Density-matrix bounds for dihydroxyacetylene (HOCCOH) as the C1–O1 bond stretches, (6e, 6o)

The model geometry is C2, with these bond lengths in Å: C1–O1, C2–O2 1.31; C1–C2 1.19; O1–H1, O2–H2 0.97. Angles: O1–C1–C2 180°, C1–C2–O2 180°, H1–O1–C1 111°. Dihedral: H1–O1–O2–H2 105°. From there C1–O1 is set to r = 1.1, 1.31, 1.6, 1.9, 2.2, 2.6 and 3.3 Å, the pieces moving rigidly. At each point H is the Coulomb Hamiltonian of 6 electrons in the 6 natural orbitals of a singlet CASSCF/def2-SVP solution, with 12 inner orbitals kept full. This finite model is defined by its integrals in double precision, and its lower bounds say nothing about the continuum.

Orbitals at 1.31 Å (main atomic weights):
1: σ(C1–O1); O1 2p 60%, C1 2p 21%
2: π(C1–C2); C2 2p 50%, C1 2p 46%
3: π(C1–C2); C1 2p 51%, C2 2p 45%
4: π*(C1–C2); C2 2p 48%, C1 2p 45%
5: π*(C1–C2); C1 2p 47%, C2 2p 44%
6: σ*(C1–O1); C1 2s 29%, C1 2p 28%, O1 2p 26%

E(r) is H's lowest singlet eigenvalue, in millihartree (mEh) from −226.333 hartree. The correlation energy will mean its depth below the restricted Hartree–Fock solution of H that is reached from Φ, the closed-shell determinant of these orbitals with most weight in that state. How do the lower bounds hold up along this path, and do MP2 or coupled cluster fall below them?

Energy bounds are rounded outwards (lower ones down, upper ones up), and MP2, CCSD and CCSD(T) energies towards E. The bounds' gaps, and the percentages that follow, come from the printed numbers.

⟨H⟩ is linear in the one- and two-electron density matrices (the moments), so its minimum under conditions that every state obeys is a lower bound, here certified in interval arithmetic. The minimizing moments are called the optimum. With annihilators a, occupations n = a†a and their total N, ⟨B†B⟩ ≥ 0 for any linear combination B of monomials aa (D), a†a† (Q) or a†a (G). For aaa (T1) or a†aa (T2), the three-electron terms cancel in ⟨B†B + BB†⟩ ≥ 0. The moments are spin-invariant, and obey the sum rules ⟨X(N − 6)⟩ = ⟨XS_z⟩ = 0 for X = 1 or a†a.

Full CI gives the trial state Ψ, which is numerically exact, so the gaps below are the lower bounds' own slack.
r | natural occupations | weight of Φ | correlation energy | E ≤
1.1 Å | 1.99 1.96 1.95 0.05 0.04 0.01 | 0.95 | 72.0 | −2.079
1.31 Å | 1.98 1.95 1.95 0.05 0.05 0.02 | 0.94 | 85.2 | −85.075
1.6 Å | 1.95 1.94 1.94 0.06 0.06 0.05 | 0.92 | 106 | −52.202
1.9 Å | 1.94 1.94 1.84 0.16 0.06 0.06 | 0.86 | 137 | 3.601
2.2 Å | 1.94 1.93 1.65 0.35 0.07 0.06 | 0.77 | 178 | 40.630
2.6 Å | 1.93 1.93 1.38 0.62 0.07 0.07 | 0.64 | 240 | 62.158
3.3 Å | 1.93 1.93 1.12 0.88 0.07 0.07 | 0.51 | 321 | 70.349

Lower bounds, with each gap as a share of the correlation energy:
r | DQ | DQG | DQG+T1 | DQG+T1+T2
1.1 Å | −170.0 (233%) | −5.75 (5.1%) | −3.360 (1.8%) | −2.490 (0.57%)
1.31 Å | −300 (252%) | −90.49 (6.4%) | −86.714 (1.9%) | −85.572 (0.58%)
1.6 Å | −347 (278%) | −59.61 (7.0%) | −54.51 (2.2%) | −52.819 (0.58%)
1.9 Å | −354 (261%) | −5.98 (7.0%) | 0.91 (2.0%) | 2.846 (0.55%)
2.2 Å | −348 (218%) | 28.49 (6.8%) | 37.60 (1.7%) | 39.796 (0.47%)
2.6 Å | −367 (179%) | 48.46 (5.7%) | 59.23 (1.2%) | 61.254 (0.38%)
3.3 Å | −390 (143%) | 56.77 (4.2%) | 67.78 (0.80%) | 69.380 (0.30%)
mean seconds | 0.05 | 0.1 | 0.2 | 1.2

Next is the DQG optimum, uncertified. An eigenvalue is the least value of a condition's mean square over B with coefficients of norm 1 (– if above −10⁻⁵).
r | DQG gap | largest difference from Ψ's occupations | T1 eigenvalue | T2 eigenvalue | gap closed by T1
1.1 Å | 3.671 | 0.0037 | −0.0020 | −0.0031 | 65%
1.31 Å | 5.415 | 0.0050 | −0.0032 | −0.0042 | 70%
1.6 Å | 7.408 | 0.0073 | −0.0061 | −0.0092 | 69%
1.9 Å | 9.581 | 0.016 | −0.010 | −0.017 | 72%
2.2 Å | 12.14 | 0.028 | −0.015 | −0.023 | 75%
2.6 Å | 13.698 | 0.040 | −0.019 | −0.028 | 79%
3.3 Å | 13.579 | 0.043 | −0.019 | −0.028 | 81%

At 1.31 Å, Ψ has the leading weights |222000⟩ 0.943, |211110⟩ 0.018, |220200⟩ 0.014 (digits are occupations of that point's natural orbitals, in order). The DQG optimum violates T1, for example on orbitals 1 [σ(C1–O1)], 2 [π(C1–C2)], 5 [π*(C1–C2)] and 6 [σ*(C1–O1)]. Take B₁ = a₆↓a₆↑a₂↑ and B₂ = a₆↓a₅↑a₁↑ (braces are anticommutators).
rounded mean of | Ψ | DQG
{B₁†, B₁} = n₂↑n₆↑n₆↓ + (1−n₂↑)(1−n₆↑)(1−n₆↓) = 1 − n₂↑ − n₆↑ − n₆↓ + n₂↑n₆↑ + n₂↑n₆↓ + n₆↑n₆↓ | 0.0314 | 0.0331
{B₂†, B₂} = n₁↑n₅↑n₆↓ + (1−n₁↑)(1−n₅↑)(1−n₆↓) | 0.0008 | −0.0004
{B₁†, B₂} = [n₆↓ + (1−n₆↓)]a†₂↑a†₆↑a₅↑a₁↑ = a†₂↑a†₆↑a₅↑a₁↑ | 0.0044 | 0.0059
The last column's −0.0004 for B₂ is already impossible, and the cross term makes it worse. For B = B₁ − 4B₂, ⟨B†B + BB†⟩ = 0.0331 − 16×0.0004 − 8×0.0059 = −0.0205, against 0.0090 in Ψ. Alone, this 2×2 block gives E ≥ −90.32, closing 3.1% of the gap.

That optimum also violates T2, for example on orbitals 1 [σ(C1–O1)], 2 [π(C1–C2)], 5 [π*(C1–C2)] and 6 [σ*(C1–O1)]. Take B₁ = a†₅↓a₆↓a₆↑ and B₂ = a†₂↓a₆↑a₁↓.
rounded mean of | Ψ | DQG
{B₁†, B₁} = (1−n₅↓)n₆↑n₆↓ + n₅↓(1−n₆↑)(1−n₆↓) = n₅↓ − n₅↓n₆↑ − n₅↓n₆↓ + n₆↑n₆↓ | 0.0315 | 0.0330
{B₂†, B₂} = n₁↓(1−n₂↓)n₆↑ + (1−n₁↓)n₂↓(1−n₆↑) | 0.0009 | −0.0004
{B₁†, B₂} = −[n₆↑ + (1−n₆↑)]a†₂↓a†₆↓a₅↓a₁↓ = −a†₂↓a†₆↓a₅↓a₁↓ | −0.0044 | −0.0059
The last column's −0.0004 for B₂ is already impossible, and the cross term makes it worse. For B = B₁ + 4B₂, ⟨B†B + BB†⟩ = 0.0330 − 16×0.0004 − 8×0.0059 = −0.0206, against 0.0107 in Ψ. Alone, this 2×2 block gives E ≥ −90.34, closing 2.8% of the gap.

At 2.6 Å, where the DQG gap is largest in mEh, Ψ has the leading weights |222000⟩ 0.639, |220200⟩ 0.280, |112011⟩ 0.014. The DQG optimum violates T1, for example on orbitals 2 [π(C1–C2)], 3 [σ(C1–O1)], 4 [σ*(C1–O1)] and 5 [π*(C1–C2)]. Take B₁ = a₄↓a₄↑a₂↑ and B₂ = a₅↓a₄↑a₃↑.
rounded mean of | Ψ | DQG
{B₁†, B₁} = n₂↑n₄↑n₄↓ + (1−n₂↑)(1−n₄↑)(1−n₄↓) = 1 − n₂↑ − n₄↑ − n₄↓ + n₂↑n₄↑ + n₂↑n₄↓ + n₄↑n₄↓ | 0.308 | 0.301
{B₂†, B₂} = n₃↑n₄↑n₅↓ + (1−n₃↑)(1−n₄↑)(1−n₅↓) | 0.013 | 0.001
{B₁†, B₂} = [n₄↑ + (1−n₄↑)]a†₂↑a†₄↓a₅↓a₃↑ = a†₂↑a†₄↓a₅↓a₃↑ | −0.044 | −0.054
In the last column the cross term's size exceeds the Cauchy–Schwarz limit √(0.301×0.001) = 0.017. For B = B₁ + 4B₂, ⟨B†B + BB†⟩ = 0.301 + 16×0.001 − 8×0.054 = −0.115, against 0.164 in Ψ. Alone, this 2×2 block gives E ≥ 49.34, closing 6.4% of the gap.

That optimum also violates T2, for example on orbitals 2 [π(C1–C2)] and 5, 6 [π*(C1–C2)]. Take B₁ = a†₆↑a₅↑a₂↑ and B₂ = a†₆↓a₅↑a₂↓.
rounded mean of | Ψ | DQG
{B₁†, B₁} = n₂↑n₅↑(1−n₆↑) + (1−n₂↑)(1−n₅↑)n₆↑ = n₆↑ + n₂↑n₅↑ − n₂↑n₆↑ − n₅↑n₆↑ | 0.007 | 0.000
{B₂†, B₂} = n₂↓n₅↑(1−n₆↓) + (1−n₂↓)(1−n₅↑)n₆↓ | 0.008 | 0.000
{B₁†, B₂} = −[n₅↑ + (1−n₅↑)]a†₂↑a†₆↓a₆↑a₂↓ = −a†₂↑a†₆↓a₆↑a₂↓ | −0.003 | −0.006
In the last column B₁ has a mean square of about zero, which by Cauchy–Schwarz leaves no room for such a cross term. For B = B₁ + B₂, ⟨B†B + BB†⟩ = 0.000 + 0.000 − 2×0.006 = −0.012, against 0.009 in Ψ. Alone, this 2×2 block gives E ≥ 48.78, closing 2.3% of the gap.

At 3.3 Å, Ψ has the leading weights |222000⟩ 0.513, |220200⟩ 0.403, |121101⟩ 0.014. The DQG optimum violates T1, for example on orbitals 2 [π(C1–C2)], 3 [σ(C1–O1)], 4 [σ*(C1–O1)] and 5 [π*(C1–C2)]. Take B₁ = a₄↓a₄↑a₂↑ and B₂ = a₅↓a₄↑a₃↑.
rounded mean of | Ψ | DQG
{B₁†, B₁} = n₂↑n₄↑n₄↓ + (1−n₂↑)(1−n₄↑)(1−n₄↓) = 1 − n₂↑ − n₄↑ − n₄↓ + n₂↑n₄↑ + n₂↑n₄↓ + n₄↑n₄↓ | 0.430 | 0.430
{B₂†, B₂} = n₃↑n₄↑n₅↓ + (1−n₃↑)(1−n₄↑)(1−n₅↓) | 0.015 | 0.000
{B₁†, B₂} = [n₄↑ + (1−n₄↑)]a†₂↑a†₄↓a₅↓a₃↑ = a†₂↑a†₄↓a₅↓a₃↑ | 0.053 | 0.061
In the last column B₂ has a mean square of about zero, which by Cauchy–Schwarz leaves no room for such a cross term. For B = B₁ − 5B₂, ⟨B†B + BB†⟩ = 0.430 + 25×0.000 − 10×0.061 = −0.180, against 0.275 in Ψ. Alone, this 2×2 block, the better of two tried, gives E ≥ 57.41, closing 4.7% of the gap.

MP2, CCSD (iterated from the CISD amplitudes) and CCSD(T) are floating-point values for the same H, on the restricted Hartree–Fock solution that Φ relaxes to. A value below a lower bound is marked with the first rung that shows it. Unmarked values lie above E.
r | HOMO–LUMO gap (hartree) | MP2 | CCSD | CCSD(T)
1.1 Å | 0.81 | 11.9 | −1.62 | −1.69
1.31 Å | 0.81 | −67.9 | −84.52 | −84.58
1.6 Å | 0.76 | −27.3 | −51.54 | −51.63
1.9 Å | 0.55 | 43.2 | 4.20 | 4.08
2.2 Å | 0.43 | 100.9 | 40.780 | 40.652
2.6 Å | 0.33 | 146.2 | 61.20 < DQG+T1+T2 | 61.10 < DQG+T1+T2
3.3 Å | 0.22 | 144.7 | 67.9 < DQG+T1+T2 | 67.7 < DQG+T1
CCSD is below this H's exact energy at 2.6 Å and 3.3 Å, at 3.3 Å by at least 69.380 − 67.9 = 1.48 mEh (0.46% of the correlation energy). CCSD(T) is below this H's exact energy at 2.6 Å and 3.3 Å, at 3.3 Å by at least 69.380 − 67.7 = 1.68 mEh (0.52% of the correlation energy).

One point's lower bound and another's upper bound enclose E(3.3 Å) − E(1.31 Å), which the trial energies put at 155.424.
conditions | at least | at most | width over that
DQG | 56.77 − (−85.075) = 141.845 | 70.349 − (−90.49) = 160.839 | 12%
DQG+T1 | 67.78 − (−85.075) = 152.855 | 70.349 − (−86.714) = 157.063 | 2.7%
DQG+T1+T2 | 69.380 − (−85.075) = 154.455 | 70.349 − (−85.572) = 155.921 | 0.94%
DQG proves that 1.31 Å is the lowest of these points in this orbital space, whereas DQ cannot rule out 1.1 Å, 1.6 Å, 1.9 Å, 2.2 Å, 2.6 Å or 3.3 Å.